Ground-state bootstrap of coupled anharmonic modes

On the whole of ℝ², with ħ = 1, H = ½(p_x² + p_y²) + V and
  V = −x² + x⁴ + y⁴ + 0.5x³ − 0.1xy + 0.5xy².
Bound the ground energy E₀ on both sides.

Bounds, including derived ones, are rounded outwards (lower ones down, upper ones up). Widths and growth factors come from the printed numbers, and keep two significant digits.

The partial derivatives of V are
  V_x = 4x³ + 1.5x² + 0.5y² − 2x − 0.1y
  V_y = 4y³ + xy − 0.1x
Stationarity, ⟨[H, O]⟩ = 0, gives
  O = xp_x: ⟨p_x²⟩ = 4⟨x⁴⟩ + 1.5⟨x³⟩ + 0.5⟨xy²⟩ − 2⟨x²⟩ − 0.1⟨xy⟩
  O = yp_y: ⟨p_y²⟩ = 4⟨y⁴⟩ + ⟨xy²⟩ − 0.1⟨xy⟩
  O = p_x: 4⟨x³⟩ + 1.5⟨x²⟩ + 0.5⟨y²⟩ − 2⟨x⟩ − 0.1⟨y⟩ = 0
  O = p_y: 4⟨y³⟩ + ⟨xy⟩ − 0.1⟨x⟩ = 0
So E₀ = ⟨ε⟩, with ε = 3x⁴ + 3y⁴ + 1.25x³ + 1.25xy² − 2x² − 0.2xy.

Every state has ⟨O†O⟩ ≥ 0, and the ground state also has ⟨O†[H, O]⟩ ≥ 0, as O cannot lower its energy. For O = ∂_x + W, with a polynomial W, these are ⟨P⟩ ≥ 0 and ⟨N⟩ ≥ 0, where
  P = xV_x + W² − W_x, N = ½V_xx − 2WV_x + 0.5|∇W|², and likewise in the other variables.

From below:
  O = ∂_x + 0.2 + 0.6x − 0.4x² + 0.7y²: P₁ = 4.16x⁴ − 0.56x²y² + 0.49y⁴ + 1.02x³ + 1.34xy² − 1.8x² − 0.1xy + 0.28y² + 1.04x − 0.56
  O = ∂_y − 0.1x + 1.2y: P₂ = 4y⁴ + xy² + 0.01x² − 0.34xy + 1.44y² − 1.2
  ε − 0.5P₁ − 0.5P₂ = 0.92x⁴ + 0.28x²y² + 0.755y⁴ + 0.74x³ + 0.08xy² − 1.105x² + 0.02xy − 0.86y² − 0.52x + 0.88
This equals 0.25 + vᵀGv, where the positive pivots of G's Gaussian elimination show that it is a sum of squares:
  v = (y², xy, x², x, 1), G = [0.755, 0, 0.13, 0.04, −0.43; 0, 0.02, 0, 0, 0.01; 0.13, 0, 0.92, 0.37, −0.64; 0.04, 0, 0.37, 0.175, −0.26; −0.43, 0.01, −0.64, −0.26, 0.63], pivots ≈ 0.76, 0.020, 0.90, 0.026, 0.021
Hence E₀ ≥ 0.25.

From above:
  O = ∂_x + 2.6x: N₃ = −20.8x⁴ − 7.8x³ − 2.6xy² + 16.4x² + 0.52xy + 1.5x + 2.38
  O = ∂_y + 2.6y: N₄ = −20.8y⁴ − 5.2xy² + 0.52xy + 6y² + 0.5x + 3.38
  −ε − 0.16N₃ − 0.19N₄ + 0.13V_x = 0.328x⁴ + 0.952y⁴ + 0.518x³ + 0.154xy² − 0.429x² + 0.018xy − 1.075y² − 0.595x − 0.013y − 1.023
This equals −1.7 + vᵀGv:
  v = (y², x², y, x, 1), G = [0.952, 0, 0, 0.077, −0.55; 0, 0.328, 0, 0.259, −0.324; 0, 0, 0.025, 0.009, −0.0065; 0.077, 0.259, 0.009, 0.219, −0.2975; −0.55, −0.324, −0.0065, −0.2975, 0.677], pivots ≈ 0.95, 0.33, 0.025, 0.0050, 0.032
Hence E₀ ≤ 1.7.

Give weight 1 to x and y and weight 2 to each momentum. Both conditions, for all O up to a total weight, and stationarity, for products of two such O, form a semidefinite program in the moments. Its least and greatest ⟨H⟩ bound E₀, and its duals are checked exactly. The width between the bounds is relative to the zero-point energy, E₀ − min V ≈ 1.50.

constraints | free moments | lower | upper | width | seconds
⟨V⟩ with position moments only | 14 | −0.6216 | none | — | 0.01
weight 2, without ⟨O†[H, O]⟩ ≥ 0 | 11 | 0.31 | none | — | 0.02
weight 2 (8 operators) | 17 | 0.31 | 1.59 | 0.85 | 0.02
weight 3 (16 operators) | 35 | 0.862 | 1.00 | 0.092 | 0.07
weight 4 (30 operators) | 52 | 0.87802 | 0.8833 | 0.0035 | 0.4
weight 5 (50 operators) | 85 | 0.87813168 | 0.878150 | 1.2×10⁻⁵ | 3
weight 6 (80 operators) | 115 | 0.87813224 | 0.87813242 | 1.2×10⁻⁷ | 12

Trial states give E₀ ≤ 0.8813 (Hartree product) and E₀ ≤ 0.87813226 (44 oscillator states a variable). The bootstrap's upper bound passes the first at weight 5.

With constraints left out at weight 4, each bound's distance from the opposite end of the best interval, [0.87813224, 0.87813226], grows by the factor in brackets:

restriction | lower | upper
momenta appear in no product | 0.853 (×220) | 1.57 (×130)
no product of two momenta | 0.87727 (×7.7) | 0.8847 (×1.3)
⟨O†O⟩ only without momenta | 0.48 (×3500) | 1.14 (×51)
no O of weight 4 acts on x | 0.865 (×120) | 0.960 (×16)
no O of weight 4 acts on y | 0.8754 (×24) | 0.913 (×6.7)

The same constraints bound other means. The further columns are uncertified.

mean of | certified at weight 4 | a loose optimum at weight 2, without ⟨O†[H, O]⟩ ≥ 0 | Hartree product state
x | [−0.3869, −0.3781] | −0.21 | −0.38
y | [−0.0168, −0.0155] | −0.011 | −0.014
x² | [0.5120, 0.5168] | 0.71 | 0.51
y² | [0.3017, 0.3034] | 0.42 | 0.30
xy | [0.0134, 0.0152] | 0.034 | 0.0053
x⁴ | [0.6175, 0.6231] | 0.62 | 0.62
p_x² | [0.7509, 0.7595] | 0.38 | 0.75

The covariance of x and y is in [0.0069, 0.0094], so they are correlated. The variance of x is at least 0.362, so the dipole sum rule makes its polarizability at least 4 × 0.362² ≥ 0.524. The harmonic approximation min V + ½Σω, with min V ≈ −0.622 and ω ≈ 1.53, 2.48, gives 1.383, which is provably too high.